How much charge puts AlH¹³⁺'s 2pπ level at −28.125?

An electron in ℝ³ has H = −½Δ − λ(13/r_A + 1/r_B) in atomic units, with A and B fixed 0.4 apart. 2pπ is the lowest level with axial angular momentum 1. We enclose the coupling λ at which its energy is −28.125.

Bounds are rounded outwards (lower ones down, upper ones up), and the denominator ⟨P·WP⟩ is rounded down. Gaps come from the printed bounds.

Put ξ = (r_A+r_B)/0.4, η = (r_B−r_A)/0.4 and ψ = (x+iy)e^(−1.5ξ)P(ξ,η), with AB along z. Times 2r_Ar_B, the equation becomes LP = λWP, with W = 5.6ξ + 4.8η ≥ 0.8 and
LP = −(ξ²−1)(P_ξξ − 3P_ξ) − 4ξ(P_ξ − 1.5P) − (1−η²)(P_ηη − 2.25P) + 4ηP_η.
L is symmetric for the weight [(ξ²−1)(1−η²)]e^(−3ξ), under which ξ and η are independent, with ⟨ξ⟩ = 7/4, ⟨ξ²⟩ = 10/3, ⟨η²⟩ = 1/5, ⟨η⁴⟩ = 3/35, ⟨η⁶⟩ = 1/21, ⟨η⁸⟩ = 1/33 and ⟨η¹⁰⟩ = 3/143.

λ is the lowest eigenvalue of this problem, and Temple's bound needs a floor ρ under the second. The values of 1/λ are the eigenvalues of the attraction relative to −½Δ + 28.125. For one charge Z they are (2/15)Z times 1/2 (once), 1/3, 1/4, …, from hydrogen's levels at m = 1. By Weyl's inequality, the sum's second is at most A's second plus B's first. So 1/λ₂ ≤ (26/15)(1/3) + (2/15)(1/2), and ρ = 45/29 will do. Adding the two top ones already gives λ ≥ 15/14.

L acts as
L(1) = 2.25 + 6ξ − 2.25η²,
L(η) = 6.25η + 6ξη − 2.25η³,
L(η²) = −2 + 12.25η² + 6ξη² − 2.25η⁴,
L(η³) = −6η + 20.25η³ + 6ξη³ − 2.25η⁵,
so P = 3 + 4η + 3η² + η³ has LP = 0.75 + 18ξ + 19η + 24ξη + 30η² + 18ξη² + 11.25η³ + 6ξη³ − 6.75η⁴ − 2.25η⁵ and WP = 16.8ξ + 14.4η + 22.4ξη + 19.2η² + 16.8ξη² + 14.4η³ + 5.6ξη³ + 4.8η⁴.
Then ⟨P·LP⟩/⟨P·WP⟩ ≈ 228.139/206.340, the mean, is between 1.1056 and 1.1057, so λ ≤ 1.1057. The residual f = LP − 1.11WP is
0.75 − 0.648ξ + 3.016η − 0.864ξη + 8.688η² − 0.648ξη² − 4.734η³ − 0.216ξη³ − 12.078η⁴ − 2.25η⁵.
Averaged over η, f² is about 3.057 − 2.437ξ + 0.8074ξ², and its exact coefficients give ⟨f²⟩ ≤ 1.49. The variance is at most ⟨f²/W⟩/⟨P·WP⟩, and W ≥ 0.8 puts that under 1.49/(0.8×206.340) ≤ 0.00903. Temple's bound, mean − variance/(ρ − mean), is λ ≥ 1.1056 − 0.00903/(45/29 − 1.1057) ≥ 1.085.

Goerisch's device recovers what W ≥ 0.8 wastes: for any polynomial w, ⟨f²/W⟩ ≤ 2⟨fw⟩ − ⟨Ww²⟩ + ⟨(f−Ww)²⟩/0.8. From 1.87 at w = 0, the best w of degrees (0,1) in ξ and η gives 1.48 (λ ≥ 1.0895), (1,2) gives 1.24 (λ ≥ 1.0921), (1,4) gives 0.196 (λ ≥ 1.1034), (2,6) gives 0.158 (λ ≥ 1.1038) and (4,8) gives 0.149 (λ ≥ 1.1039).

At w = 0, dropping any term but the 3 from 3 + 4η + 3η² + η³ leaves only λ ≤ 1.24 without 4η, [0.08, 1.14] without 3η² and [0.96, 1.11] without η³.

Lehmann's method maximizes Temple's bound over all P of given degrees in ξ and η, still with ρ = 45/29. The small w has the same degrees as P, and the large w, which the gap refers to, one more in ξ and two more in η. Each row raises whichever degree turns out to help more.
degrees | λ ≥ (small w) | λ ≥ (large w) | λ ≤ | gap/λ | time
(0,0) | none | 0.842 | 1.256 | 37% | 2 ms
(0,1) | 0.848 | 1.078 | 1.129 | 4.6% | 3 ms
(0,2) | 1.0706 | 1.0999 | 1.1073 | 0.67% | 5 ms
(0,3) | 1.0995 | 1.1042 | 1.1053 | 0.10% | 6 ms
(0,4) | 1.10286 | 1.10478 | 1.10515 | 0.033% | 9 ms
(1,4) | 1.104792 | 1.104992 | 1.105051 | 0.0053% | 50 ms
(2,4) | 1.104927 | 1.105016 | 1.105048 | 0.0029% | 60 ms
(2,5) | 1.1050228 | 1.1050399 | 1.1050449 | 0.00045% | 80 ms
(3,5) | 1.1050385 | 1.1050431 | 1.1050446 | 0.00014% | 0.1 s

By scaling, charges 13 and 1 at the distance 0.4λ have the energy (−28.125)/λ². By the virial theorem, distance times energy falls as they part, so AlH¹³⁺ at 0.4 has 2pπ above (−28.125)/1.105043 ≥ −25.46.